BH⁵⁺ at a bond length of 1, lowest π state: bounding the mean inverse distance from the nucleus of charge 5 from both sides by a moment bootstrap

An electron moves around two fixed nuclei on the z axis: A, of charge 5, at z = −0.5, and B, of charge 1, at z = 0.5. The boron nucleus is A, not B. The electron's distances are a from A and b from B. E is the lowest level with angular momentum 1 about the z axis. In atomic units, without the constant Coulomb energy between A and B,
  H = −∇²/2 + V, with V = −5/a − 1/b.
Take it as known from a trial state that E ≤ −3.94579. The trial state's other means are not bounds, however. The task is to bound the mean inverse distance from the nucleus of charge 5 in the exact state, without a basis set.

The configurations are |a − b| ≤ 1 ≤ a + b. Let c = (a² + b² − 1)/(2ab), the cosine of the angle between the directions to A and B. The lowest state is unique and has no nodes beyond those that its symmetry forces, so it is χ times a function of a and b, where χ = x + iy. As ∇²χ = 0, ∇²(χf) = χΔf, where Δf = ∇²f + 2∇χ·∇f/χ. Then
  |∇a|² = 1, |∇b|² = 1, ∇a·∇b = c, Δa = 4/a, Δb = 4/b.
The quantity to bound is the mean of O = 1/a. In the trial state, which comes from a large variational calculation, this mean is about 1.304 (computed).

Let ψ be the lowest state, ⟨X⟩ the mean of X with weight |ψ|², and g = ∇ ln(ψ/χ). For any function f, ⟨f(H − E)⟩ = 0, which after integrating by parts reads
  ⟨f|g|²/2 + f(V − E) − Δf/4⟩ = 0.
For any vector field Y, integrating by parts gives
  ⟨Y·g + div Y/2⟩ = 0,
where div includes the weight |χ|², so that div(h∇v) = ∇h·∇v + hΔv. Here Y and ∇f must stay bounded near the charges, have no jumps, and grow at most like a power, so that no boundary term is left. The bootstrap keeps a few of these identities, forgets that they come from a wave function, and allows any probability distribution of the configuration and of g that satisfies them. The bound is the most extreme mean of any allowed distribution. An identity that this distribution already satisfies can't improve it alone. One that it violates may not either, if other distributions tie with it. To prove a bound, add the identities with multipliers, so that f and Y become sums. Completing the square in g gives
  ⟨f(V − E) − Δf/4 + div Y/2 − |Y|²/(2f)⟩ ≤ 0, provided that f ≥ 0.
As f ≥ 0, this stays true with E raised to −3.94579. Call the function in these brackets U. Then if O + U ≥ C everywhere, ⟨O⟩ ≥ C, and if O − U ≤ C everywhere, ⟨O⟩ ≤ C. “Proved” means that this was verified rigorously for all configurations by Bernstein subdivision. Proved bounds are rounded outwards. Limits are for ε → 0⁺, and a vanishing probability can still add to a mean that is large there. The distributions are rounded, so they meet even the kept identities only to within about 3% of their terms.

Each round scans a list of 27 simple identities (28 for the upper bound) for single additions, taking each f with its matching Y. It also looks for groups, by adding all the identities up to some degree and, if they gain, dropping the least useful in turn. It sets aside additions that gain too little, are numerically doubtful, or would bring more than 6 new identities or 14 in all. Of the rest it keeps the one with the largest estimate of ln(old gap/new gap)/(n + 1), even if another has a better bound. Here n is the number of identities added, and the gap is to the trial state's mean of O. Any other additions shown are picked afterwards, and only if their bounds are worse and don't nearly tie. The tests on the distributions also come afterwards, and play no part in the choice.

First the lower bound. Start with (1), (2) and (3):
  (1) f = 1: ⟨|g|²⟩/2 − 5⟨1/a⟩ − ⟨1/b⟩ − E = 0.
  (2) Y = ∇a: ⟨∇a·g⟩ + 2⟨1/a⟩ = 0.
  (3) Y = ∇b: ⟨∇b·g⟩ + 2⟨1/b⟩ = 0.
With f = 0.48 and Y = 0.7∇a + 0.24∇b, ⟨O⟩ ≥ 0.97 is proved.
The allowed distribution with the smallest ⟨O⟩ is about this one (computed), which no wave function has:
  probability 0.947 at a = 1, b = 2 (on the axis, on the side of A), with g = −1.46∇a − 0.5∇b
  probability 0.053 at a = 2, b = 1 (on the axis, on the side of B), with g = −1.46∇a − 0.5∇b
  probability 0.45ε at a = 1 + ε, b = ε (at B), with g = −1.46∇a − 0.5∇b

Round 1. Some of the candidate identities, tested on this distribution with E = −3.94579:
  (4) f = b: ⟨b|g|²⟩/2 − ⟨1/b⟩ − 1 − 5⟨b/a⟩ − E⟨b⟩ = 0.
    Here the left side is 3.74 − 0.98 − 1.00 − 9.60 + 7.68 ≈ −0.16.
  (5) Y = b∇a: ⟨b∇a·g⟩ + 2⟨b/a⟩ + ⟨c⟩/2 = 0.
    Here the left side is −3.82 + 3.84 + 0.50 ≈ 0.52.
  (6) f = a: ⟨a|g|²⟩/2 − ⟨1/a⟩ − 5 − ⟨a/b⟩ − E⟨a⟩ = 0.
    Here the left side is 2.02 − 0.97 − 5.00 − 1.03 + 4.15 ≈ −0.83.
  (7) f = a²: ⟨a²|g|²⟩/2 − 5/2 − ⟨a²/b⟩ − 5⟨a⟩ − E⟨a²⟩ = 0.
    Here the left side is 2.23 − 2.50 − 1.14 − 5.27 + 4.57 ≈ −2.11.
  (8) Y = a²∇a: ⟨a²∇a·g⟩ + 3⟨a⟩ = 0.
    Here the left side is −2.27 + 3.16 ≈ 0.89.
  (9) Y = a²∇b: ⟨a²∇b·g⟩ + 2⟨a²/b⟩ + ⟨ac⟩ = 0.
    Here the left side is −2.27 + 2.27 + 1.05 ≈ 1.05.
  (10) f = b²: ⟨b²|g|²⟩/2 − 5/2 − 5⟨b²/a⟩ − ⟨b⟩ − E⟨b²⟩ = 0.
    Here the left side is 7.4 − 2.5 − 19.1 − 1.9 + 15.2 ≈ −0.9.
  (11) Y = b²∇a: ⟨b²∇a·g⟩ + 2⟨b²/a⟩ + ⟨bc⟩ = 0.
    Here the left side is −7.53 + 7.63 + 1.95 ≈ 2.05.
  (12) Y = b²∇b: ⟨b²∇b·g⟩ + 3⟨b⟩ = 0.
    Here the left side is −7.53 + 5.84 ≈ −1.69.
  (13) Y = b∇b: ⟨b∇b·g⟩ + 5/2 = 0.
    Here the left side is −3.82 + 2.50 ≈ −1.32.
  (14) Y = a∇a: ⟨a∇a·g⟩ + 5/2 = 0.
    Here the left side is −2.06 + 2.50 ≈ 0.44.
  (15) Y = a∇b: ⟨a∇b·g⟩ + 2⟨a/b⟩ + ⟨c⟩/2 = 0.
    Here the left side is −2.06 + 2.06 + 0.50 ≈ 0.50.
Adding identities to those kept so far would give (computed):
  (4), (5) and (6): ⟨O⟩ ≥ 1.20
  (7), (8) and (9): ⟨O⟩ ≥ 1.06
  (10), (11) and (12): ⟨O⟩ ≥ 1.03
  (4), (5) and (13): ⟨O⟩ ≥ 1.07
  (6), (14) and (15): ⟨O⟩ ≥ 1.13
Keep (4), (5) and (6). Leaving one of them out would give, for example (computed):
  (4) and (5) alone: ⟨O⟩ ≥ 1.07
  (4) and (6) alone: no gain (meaning under about 1% of what is left to gain)
With f = 0.586 + 0.05a + 0.78b and Y = (0.64 + 2.3b)∇a + 0.84∇b, ⟨O⟩ ≥ 1.196 is proved.
The allowed distribution with the smallest ⟨O⟩ is about this one (computed), which no wave function has:
  probability 0.52 at a = 0.9, b = 1.9 (on the axis, on the side of A), with g = −2.37∇a − 0.4∇b
  probability 0.36 at a = 1.39, b = 0.68 (on the side of B), with g = −1.86∇a − 0.708∇b
  probability 0.12 at a = 0.48, b = 0.52 (between A and B, on the side of A), with g = −1.81∇a − 0.827∇b
  probability 0.11ε at a = ε, b = 1 + ε (at A), with g = −2.15∇a − 0.61∇b

Round 2. Some of the candidate identities, tested on this distribution with E = −3.94579:
  (14) as above.
    Here the left side is −2.55 + 2.50 ≈ −0.05.
  (13) as above.
    Here the left side is −3.18 + 2.50 ≈ −0.68.
  (15) as above.
    Here the left side is −2.28 + 2.19 + 0.33 ≈ 0.24.
Adding identities to those kept so far would give (computed):
  (14): no gain
  (13): ⟨O⟩ ≥ 1.222
  (15): ⟨O⟩ ≥ 1.210
Keep (13). With f = 0.7379 + 0.06a + 0.636b and Y = (0.97 + 2b)∇a + (0.85 − 0.07b)∇b, ⟨O⟩ ≥ 1.219 is proved.
The allowed distribution with the smallest ⟨O⟩ is about this one (computed), which no wave function has:
  probability 0.673 at a = 0.79, b = 1.13 (on the side of A), with g = −2.15∇a − 0.51∇b
  probability 0.16 at a = 1.46, b = 2.46 (on the axis, on the side of A), with g = −2.46∇a − 0.28∇b
  probability 0.14 at a = 1.64, b = 0.64 (on the axis, on the side of B), with g = −1.81∇a − 0.648∇b
  probability 0.027 at a = 0.15, b = 0.85 (between A and B, on the side of A), with g = −2.07∇a − 0.61∇b

Round 3. Some of the candidate identities, tested on this distribution with E = −3.94579:
  (7) as above.
    Here the left side is 3.68 − 2.50 − 1.10 − 4.99 + 4.49 ≈ −0.42.
  (9) as above.
    Here the left side is −2.53 + 2.20 + 0.73 ≈ 0.40.
  (8) as above.
    Here the left side is −2.87 + 3.00 ≈ 0.13.
  (14) as above.
    Here the left side is −2.49 + 2.50 ≈ 0.01.
  (10) as above.
    Here the left side is 6.40 − 2.50 − 9.58 − 1.27 + 7.51 ≈ 0.56.
  (11) as above.
    Here the left side is −4.89 + 3.83 + 0.84 ≈ −0.22.
  (12) as above.
    Here the left side is −4.14 + 3.80 ≈ −0.34.
Adding identities to those kept so far would give (computed):
  (7), (8) and (9): ⟨O⟩ ≥ 1.244
  (14): no gain
  (10), (11) and (12): ⟨O⟩ ≥ 1.225
Keep (7), (8) and (9). Leaving one of them out would give, for example (computed):
  (7) and (9) alone: ⟨O⟩ ≥ 1.234
  (7) and (8) alone: no gain
With f = 1.05 − 0.156a + 0.389b + 0.26a² and Y = (2.02 + b + 0.4a²)∇a + (0.478 − 0.04b + 0.3a²)∇b, ⟨O⟩ ≥ 1.241 is proved.
The allowed distribution with the smallest ⟨O⟩ is about this one (computed), which no wave function has:
  probability 0.738 at a = 0.78, b = 1.09 (on the side of A), with g = −2.22∇a − 0.41∇b
  probability 0.15 at a = 1.66, b = 2.66 (on the axis, on the side of A), with g = −2.27∇a − 0.47∇b
  probability 0.08 at a = 1.75, b = 0.75 (on the axis, on the side of B), with g = −2.14∇a − 0.733∇b
  probability 0.026 at a = 0.17, b = 1.17 (on the axis, on the side of A), with g = −2.15∇a − 0.3∇b
  probability 0.006 at a = 0.8, b = 0.3 (on the side of B), with g = −2.13∇a − 0.54∇b

Round 4. Some of the candidate identities, tested on this distribution with E = −3.94579:
  (10) as above.
    Here the left side is 6.89 − 2.50 − 10.00 − 1.30 + 7.97 ≈ 1.06.
  (11) as above.
    Here the left side is −5.24 + 4.00 + 0.87 ≈ −0.37.
  (12) as above.
    Here the left side is −4.40 + 3.89 ≈ −0.51.
  (15) as above.
    Here the left side is −1.93 + 1.66 + 0.30 ≈ 0.03.
  (14) as above.
    Here the left side is −2.49 + 2.50 ≈ 0.01.
  (16) f = ab: ⟨ab|g|²⟩/2 − ⟨a/b⟩ − ⟨b/a⟩ − ⟨a⟩ − 5⟨b⟩ − ⟨c⟩/2 − E⟨ab⟩ = 0.
    Here the left side is 4.80 − 0.83 − 1.49 − 0.97 − 6.48 − 0.30 + 5.53 ≈ 0.26.
  (17) Y = ab∇a: ⟨ab∇a·g⟩ + 5⟨b⟩/2 + ⟨ac⟩/2 = 0.
    Here the left side is −3.65 + 3.24 + 0.33 ≈ −0.08.
  (18) Y = ab∇b: ⟨ab∇b·g⟩ + 5⟨a⟩/2 + ⟨bc⟩/2 = 0.
    Here the left side is −3.04 + 2.43 + 0.43 ≈ −0.18.
Adding identities to those kept so far would give (computed):
  (10), (11) and (12): ⟨O⟩ ≥ 1.253
  (15): ⟨O⟩ ≥ 1.252
  (14): ⟨O⟩ ≥ 1.258
  (16), (17) and (18): ⟨O⟩ ≥ 1.259
  (14) and (15): ⟨O⟩ ≥ 1.268
Keep (14) and (15). With f = 0.132 + 0.73a + 0.114b and Y = (0.28 + 2a + 0.2b − 0.25a²)∇a + (0.063 + 0.18a − 0.05b + 0.25a²)∇b, ⟨O⟩ ≥ 1.267 is proved.

Now the upper bound. Start with (1), (2) and (3).
With f = 0.4 and Y = 1.5∇a + 0.2∇b, ⟨O⟩ ≤ 2.04 is proved.

Round 1. Adding identities to those kept so far would give (computed):
  (4), (5), (6) and (14): ⟨O⟩ ≤ 1.42
  (10), (11) and (12): ⟨O⟩ ≤ 1.76
  (7), (8) and (9): ⟨O⟩ ≤ 1.65
Keep (4), (5), (6) and (14). Leaving one of them out would give, for example (computed):
  (4), (5) and (14) alone: ⟨O⟩ ≤ 1.54
  (4), (5) and (6) alone: ⟨O⟩ ≤ 1.57
With f = 1.06 − 0.64a + 0.64b and Y = (2.7 − 1.8a + 1.8b)∇a + 0.6∇b, ⟨O⟩ ≤ 1.424 is proved.
The allowed distribution with the largest ⟨O⟩ is about this one (computed), which no wave function has:
  probability 0.64 at a = 0.84, b = 0.87 (on the side of A), with g = −2.55∇a − 0.56∇b
  probability 0.36 at a = 0.55, b = 1.55 (on the axis, on the side of A), with g = −2.65∇a − 0.35∇b
  probability 0.059ε at a = 1/ε, b = 1/ε + 1 (far away, on the axis, on the side of A), with g = −2.65∇a − 0.35∇b
  probability 0.048ε at a = 1/ε + 1, b = 1/ε (far away, on the axis, on the side of B), with g = −2.14∇a − 1.43∇b

Round 2. Some of the candidate identities, tested on this distribution with E = −3.94579:
  (19) f = a³: ⟨a³|g|²⟩/2 − 9⟨a⟩/2 − ⟨a³/b⟩ − 5⟨a²⟩ − E⟨a³⟩ = 0.
    Here the left side tends to +∞.
  (20) Y = a³∇b: ⟨a³∇b·g⟩ + 2⟨a³/b⟩ + 3⟨a²c⟩/2 = 0.
    Here the left side tends to −∞.
  (16) as above.
    Here the left side tends to +∞.
  (17) as above.
    Here the left side tends to −∞.
  (18) as above.
    Here the left side tends to −∞.
  (21) Y = a³∇a: ⟨a³∇a·g⟩ + 7⟨a²⟩/2 = 0.
    Here the left side tends to −∞.
  (10) as above.
    Here the left side tends to +∞.
  (11) as above.
    Here the left side tends to −∞.
  (12) as above.
    Here the left side tends to −∞.
Adding identities to those kept so far would give (computed):
  (16), (17) and (18): ⟨O⟩ ≤ 1.354
  (19), (20) and (21): ⟨O⟩ ≤ 1.352
  (10), (11) and (12): ⟨O⟩ ≤ 1.366
Keep (19), (20) and (21). Leaving one of them out would give, for example (computed):
  (19) and (20) alone: ⟨O⟩ ≤ 1.366
  (19) and (21) alone: ⟨O⟩ ≤ 1.360
With f = 1.479 − 1.097a + 0.662b + 0.02a³ and Y = (3.43 − 2.9a + 1.9b + 0.09a³)∇a + (0.676 − 0.06a³)∇b, ⟨O⟩ ≤ 1.355 is proved.
The allowed distribution with the largest ⟨O⟩ is about this one (computed), which no wave function has:
  probability 0.352 at a = 0.75, b = 0.59 (on the side of B), with g = −2.29∇a − 0.62∇b
  probability 0.33 at a = 1.08, b = 2.08 (on the axis, on the side of A), with g = −2.57∇a − 0.35∇b
  probability 0.18 at a = 0.37, b = 1.37 (on the axis, on the side of A), with g = −2.51∇a − 0.34∇b
  probability 0.12 at a = 1.44, b = 1.16 (on the side of B), with g = −2.38∇a − 0.68∇b
  probability 0.018 at a = 2, b = 1 (on the axis, on the side of B), with g = −2.34∇a − 1.83∇b

Round 3. Some of the candidate identities, tested on this distribution with E = −3.94579:
  (10) as above.
    Here the left side is 8.6 − 2.5 − 12.6 − 1.3 + 8.2 ≈ 0.4.
  (11) as above.
    Here the left side is −5.94 + 5.04 + 1.03 ≈ 0.13.
  (12) as above.
    Here the left side is −5.64 + 3.89 ≈ −1.75.
  (13) as above.
    Here the left side is −3.20 + 2.50 ≈ −0.70.
Adding identities to those kept so far would give (computed):
  (10), (11) and (12): ⟨O⟩ ≤ 1.331
  (13): ⟨O⟩ ≤ 1.326
Keep (13). With f = 1.8969 − 1.235a + 0.314b + 0.047a³ and Y = (4.427 − 3.2a + b + 0.17a³)∇a + (0.575 − 0.08b − 0.06a³)∇b, ⟨O⟩ ≤ 1.327 is proved.
The allowed distribution with the largest ⟨O⟩ is about this one (computed), which no wave function has:
  probability 0.537 at a = 0.57, b = 1.12 (on the side of A), with g = −2.42∇a − 0.31∇b
  probability 0.44 at a = 1.37, b = 1.6 (on the side of A), with g = −2.51∇a − 0.35∇b
  probability 0.013 at a = 0.9, b = 0.1 (between A and B, on the side of B), with g = −2.08∇a − 0.61∇b
  probability 0.007 at a = 0.2, b = 1.2 (on the axis, on the side of A), with g = −2.46∇a − 0.24∇b
  probability 0.003 at a = 2.4, b = 1.5 (on the side of B), with g = −11.1∇a + 6.98∇b

Round 4. Some of the candidate identities, tested on this distribution with E = −3.94579:
  (10) as above.
    Here the left side is 6.7 − 2.5 − 10.3 − 1.3 + 7.2 ≈ −0.2.
  (11) as above.
    Here the left side is −4.92 + 4.11 + 0.84 ≈ 0.03.
  (15) as above.
    Here the left side is −1.84 + 1.55 + 0.29 ≈ 0.00.
  (16) as above.
    Here the left side is 5.02 − 0.77 − 1.61 − 0.93 − 6.60 − 0.29 + 5.21 ≈ 0.03.
  (17) as above.
    Here the left side is −3.62 + 3.30 + 0.30 ≈ −0.02.
  (18) as above.
    Here the left side is −2.76 + 2.32 + 0.42 ≈ −0.02.
  (12) as above.
    Here the left side is −3.61 + 3.96 ≈ 0.35.
Adding identities to those kept so far would give (computed):
  (15): no gain
  (16), (17) and (18): ⟨O⟩ ≤ 1.3233
  (10), (11) and (12): ⟨O⟩ ≤ 1.3158
Keep (10), (11) and (12). Leaving one of them out would give, for example (computed):
  (10) and (11) alone: ⟨O⟩ ≤ 1.3186
  (10) and (12) alone: ⟨O⟩ ≤ 1.3195
With f = 2.1301 − 1.155a + 0.336b − 0.067b² + 0.043a³ and Y = (4.892 − 3a + 1.29b − 0.25b² + 0.15a³)∇a + (0.723 − 0.27b + 0.03b² − 0.04a³)∇b, ⟨O⟩ ≤ 1.3164 is proved.

Together, 1.267 ≤ ⟨O⟩ ≤ 1.3164.